Temple and Lehmann bounds for the cosh potential in the p wave

In the continuum in three dimensions, H = −∇² + V(r) (ħ = 1, mass ½), with V(r) = 8 cosh(r). Bound the lowest level E with ℓ = 1, using N-term polynomials in r² times r² e^(−1.25r²) as reduced radial functions. Errors are relative to the kinetic energy.

Bounds are rounded outwards (lower ones down, upper ones up), and Temple's parameter ρ is rounded down. Errors and the gap come from the printed numbers; errors marked "under" are worst cases, rounded up.

Temple's bound, E ≥ ⟨H⟩ − σ²/(ρ − ⟨H⟩) with σ² = ⟨H²⟩ − ⟨H⟩², follows from (H − E)(H − ρ) ≥ 0. It needs a ρ above ⟨H⟩ and no higher than the rest of this sector's spectrum. Interval arithmetic shows V ≥ 6.566 + 5.4289r². That harmonic potential, a constant plus b²r² with b = 2.33, adds b(4n + 5) to that constant for n nodes. It therefore has its second level at 6.566 + 2.33·9 ≈ 27.536, so take ρ = 27.5. For reference, node counting gives 18.67995385 < E < 18.67995387, with a kinetic energy near 5.66. The tables give the N-term Ritz upper bound, that state's variance and Temple bound, and Lehmann's lower bound. Brackets give errors from the middle of the node count's interval.

For u = r² e^(−1.25r²), Hu/u = 12.5 − 6.25r² + 8 cosh(r). ⟨r²⟩ = 1 and ⟨cosh(r)⟩ ≈ 1.56197, so ⟨H⟩ ≈ 18.7458. The square is 156.25 − 156.25r² + 39.0625r⁴ + 64 cosh²(r) + 200 cosh(r) − 100r² cosh(r), so ⟨H²⟩ ≈ 156.2500 − 156.2500 + 54.6875 + 166.3040 + 312.3950 − 181.3070 ≈ 352.0795 and σ² ≈ 0.6745. Temple subtracts 0.6745/8.754 ≈ 0.07705.
With u normalized and r²u added, the matrices of 1, H and H² are S ≈ [[1, 1], [1, 1.4]], H ≈ [[18.7458, 18.2546], [18.2546, 29.0471]] and G ≈ [[352.08, 328.918], [328.918, 624.628]]. From the unrounded entries, Ritz's equation is λ² − 46.955192λ + 528.20432 ≈ 0. Lehmann's bound, the best Temple bound in the span, is the root below ρ of det(G − ρH − λ(H − ρS)), here λ² − 48.015307λ + 547.94852 ≈ 0.
N | Ritz | its σ² | its Temple bound | Lehmann
1 | 18.746 (1.2%) | 0.675 | 18.668 (0.21%) | 18.668 (0.21%)
2 | 18.6825 (0.045%) | 0.0517 | 18.6766 (0.059%) | 18.6767 (0.057%)
3 | 18.680091 (0.0024%) | 0.00419 | 18.67961 (0.0061%) | 18.67964 (0.0055%)
4 | 18.6799588 (0.000087%) | 0.000227 | 18.679933 (0.00037%) | 18.679933 (0.00037%)
6 | 18.679953881 (under 6×10⁻⁷%) | 1.54×10⁻⁶ | 18.67995370 (2.8×10⁻⁶%) | 18.67995371 (2.7×10⁻⁶%)
At N = 6 (2.3 s), the Ritz state's innermost 1% of probability carries 3% of σ², and its outermost 1% carries 82%. The node count's ρ = 28.21 would take Lehmann's bound to 18.67995372 (2.5×10⁻⁶%).

With ρ = 27.5, the table gives at best 18.67995371 ≤ E ≤ 18.679953881, a gap of 3.0×10⁻⁶%.